Two protons and five neutrons in the 0f7/2 shell with a Gaussian force: bounds on the lowest I = 9/2, T = 3/2 level

Two protons and five neutrons occupy one j = 7/2 orbit, a finite basis of 16 states, as in the simplest model of ⁴⁷Ti on a ⁴⁰Ca core. In MeV,
H = −2 n₀ − 1.2 n₁ − 0.85 n₂ − 0.88 n₃ − 0.42 n₄ − 0.84 n₅ − 0.28 n₆ − 1.96 n₇,
where n_J counts the pairs of angular momentum J = 0, …, 7 (isospin 1 for even J, 0 for odd). The pair energies come, scaled and rounded, from an attraction ∝ exp(−r²/μ²) that acts only in even partial waves, with μ = 1 in units of the oscillator length. Bound E, the lowest of the 14 levels with total spin I = 9/2 and isospin T = 3/2.

Bounds are rounded outwards (lower ones down, upper ones up), and the certificate's collected terms down. Gaps and percentages come from the printed numbers.

⟨H⟩ depends only on the mean n_J ≥ 0, so minimizing it under any conditions that every state obeys bounds E from below. There are 7·6/2 = 21 pairs, so E ≥ 21·(−2) = −42. Written as a sum over pairs, T² fixes Y = n₀ + n₂ + n₄ + n₆ at T(T + 1)/2 + 3·7·5/8 = 15. Likewise I² fixes X = 2 n₁ + 6 n₂ + 12 n₃ + 20 n₄ + 30 n₅ + 42 n₆ + 56 n₇ at I(I + 1) + 7·5·j(j + 1) = 99/4 + 2205/4 = 576. These sum rules give −31.94, at n₀ = 65/7, n₆ = 40/7 and n₇ = 6.

The square of the rank-k multipole operator (k = 2, …, 7) can't be negative. Recoupled into pairs, it is G_k = 7 + 2 Σ R_k(J) n_J ≥ 0, with R_k(J) = −8(−1)^J{7/2 7/2 J; 7/2 7/2 k} (a 6j symbol). The isovector one (k ≥ 1) is G′_k = 21 + 2 (Σ_(J even) − 3 Σ_(J odd)) R_k(J) n_J ≥ 0. The SO(5) quasi-spin Casimir gives n₀ = [(7 − v)(15 − v)/4 + t(t + 1) − 15/4]/8 at seniority v and reduced isospin t. State counting allows (v, t) = (3, 3/2), (3, 1/2), (5, 3/2) and (5, 1/2), with n₀ = 3/2, 9/8, 5/8 and 1/4, so 1/4 ≤ n₀ ≤ 3/2.

Of these 15 inequalities the minimum violates six. Each step imposes the violated one that raises the bound most. Only the closest runners-up are named, and bounds come from the unrounded minima.
1. G₇ = 7 − (12870 n₀ − 10010 n₁ + 6006 n₂ − 2730 n₃ + 910 n₄ − 210 n₅ + 30 n₆ − 2 n₇)/6435 is −11.6 there. Imposing G₇ ≥ 0 gives E ≥ −23.57, at n₀ ≈ 5.67, n₁ ≈ 2.81, n₆ ≈ 9.33 and n₇ ≈ 3.19. In its place, n₀ ≤ 3/2 would give −23.72, G′₁ (which was −22) would give −27.22 and G₃ (which was −15) would give −27.23.
2. Imposing n₀ ≤ 3/2 gives E ≥ −21.55, at n₀ = 3/2, n₂ ≈ 2.70, n₄ ≈ 10.44, n₆ ≈ 0.357 and n₇ = 6. In its place, G₅ (which was −6.8) would give −22.61, G₃ (which was −16) would give −22.89 and G′₇ (which was −3.5) would give −23.30.
3. G′₁ = 21 − (126 n₀ − 354 n₁ + 102 n₂ − 234 n₃ + 46 n₄ − 18 n₅ − 42 n₆ + 294 n₇)/63 is −21.8 there. Imposing G′₁ ≥ 0 gives E ≥ −21.16, at n₀ = 3/2, n₁ ≈ 1.59, n₂ = 429/64, n₆ = 435/64 and n₇ ≈ 4.41. In its place, G₅ (which was −2.4) would give −21.49.
4. G₃ = 7 − (462 n₀ + 286 n₁ + 22 n₂ − 186 n₃ − 202 n₄ + 6 n₅ + 238 n₆ − 98 n₇)/231 is −3.7 there. Imposing G₃ ≥ 0 gives E ≥ −20.58, at n₀ = 3/2, n₁ ≈ 1.587, n₂ ≈ 4.992, n₄ ≈ 2.800, n₆ ≈ 5.708 and n₇ ≈ 4.413.
Now all 15 hold, and G₇ is no longer tight. For a certificate, subtract the conditions with rounded multipliers, collect terms, and give all 21 pairs the lowest coefficient:
H ≥ H − 0.733 (3/2 − n₀) − 0.1527 G′₁ − 0.1562 G₃ − 1.236 (Y − 15) − 0.0102 (X − 576)
≥ 19.0156 − 1.8852 n₀ − 1.8851 n₁ − 1.8851 n₂ − 1.6954 n₃ − 1.8851 n₄ − 1.1856 n₅ − 1.8853 n₆ − 1.8849 n₇
≥ 19.0156 − 21·1.8853 ≥ −20.58.
Leaving out one group at a time, the linear program falls to −21.49 without the G′_k, to −21.34 without seniority and to −21.16 without the odd-rank G_k, and can spare the even-rank G_k.

Trial states in this sector bound E from above. One of greatest G₂, with n_J ≈ 0.79, 0.66, 4.24, 1.27, 4.12, 0.84, 5.85, 3.23, gives E ≤ −17.50. The best I = 9/2, T = 3/2 vector in 86 determinants (40 ms), with n_J ≈ 1.09, 0.66, 3.59, 1.34, 4.49, 0.84, 5.83, 3.17, gives E ≤ −17.62. The best vector's excess of 2.96 MeV over −20.58 comes from the certificate's terms (multiplier times value in the unrounded state), led by 0.1527·7.76 for G′₁ (40%), 0.1562·3.98 for G₃ (21%), 0.6997·0.838 for n₅ (20%), 0.733·0.413 for (3/2 − n₀) (10%) and 0.1899·1.34 for n₃ (9%).

For O of the form a†a†a† (T1) or a†a†a (T2), the three-body terms of O†O + OO† ≥ 0 cancel, which leaves 37 matrix conditions on the n_J, of size ≤ 8. Step 4 violates 16, above all T2 at rank 9/2 and isospin 1/2. That one implies −11 n₀ + 77 n₁ − 30 n₂ + 161 n₃ − 4 n₄ + 71 n₅ + 23 n₆ − 58 n₇ ≥ 0, where step 4 has −180, and this cut alone gives −19.98. With all 37, a minimum (uncertified) has n_J ≈ 1.50, 0.90, 4.25, 0.98, 3.19, 0.48, 6.07, 3.64.
conditions | E ≥ | gap | time
sum rules | −31.94 | 642% | <1 ms
linear program | −20.58 | 133% | 2 ms
+ T1 | −19.81 | 98% | 30 ms
+ T2 | −19.13 | 68% | 70 ms
Gaps to the upper bound are shares of the 2.23 MeV of binding below −15.39, the mean energy of all T = 3/2 states. So −19.13 ≤ E ≤ −17.62 MeV, with the lower bound from the T2 row, whose own certificate isn't printed.

For 7 nucleons and I = 9/2, each isospin has its own value of Y, and so its own two lower bounds and upper bound:
T | levels | linear program | + T1, T2 | E ≤
1/2 | 20 | −22.63 | −21.18 | −19.77
3/2 | 14 | −20.58 | −19.13 | −17.62
5/2 | 3 | −16.75 | −15.34 | −13.89
This proves that T = 1/2 lies lowest, by at least 0.64 MeV.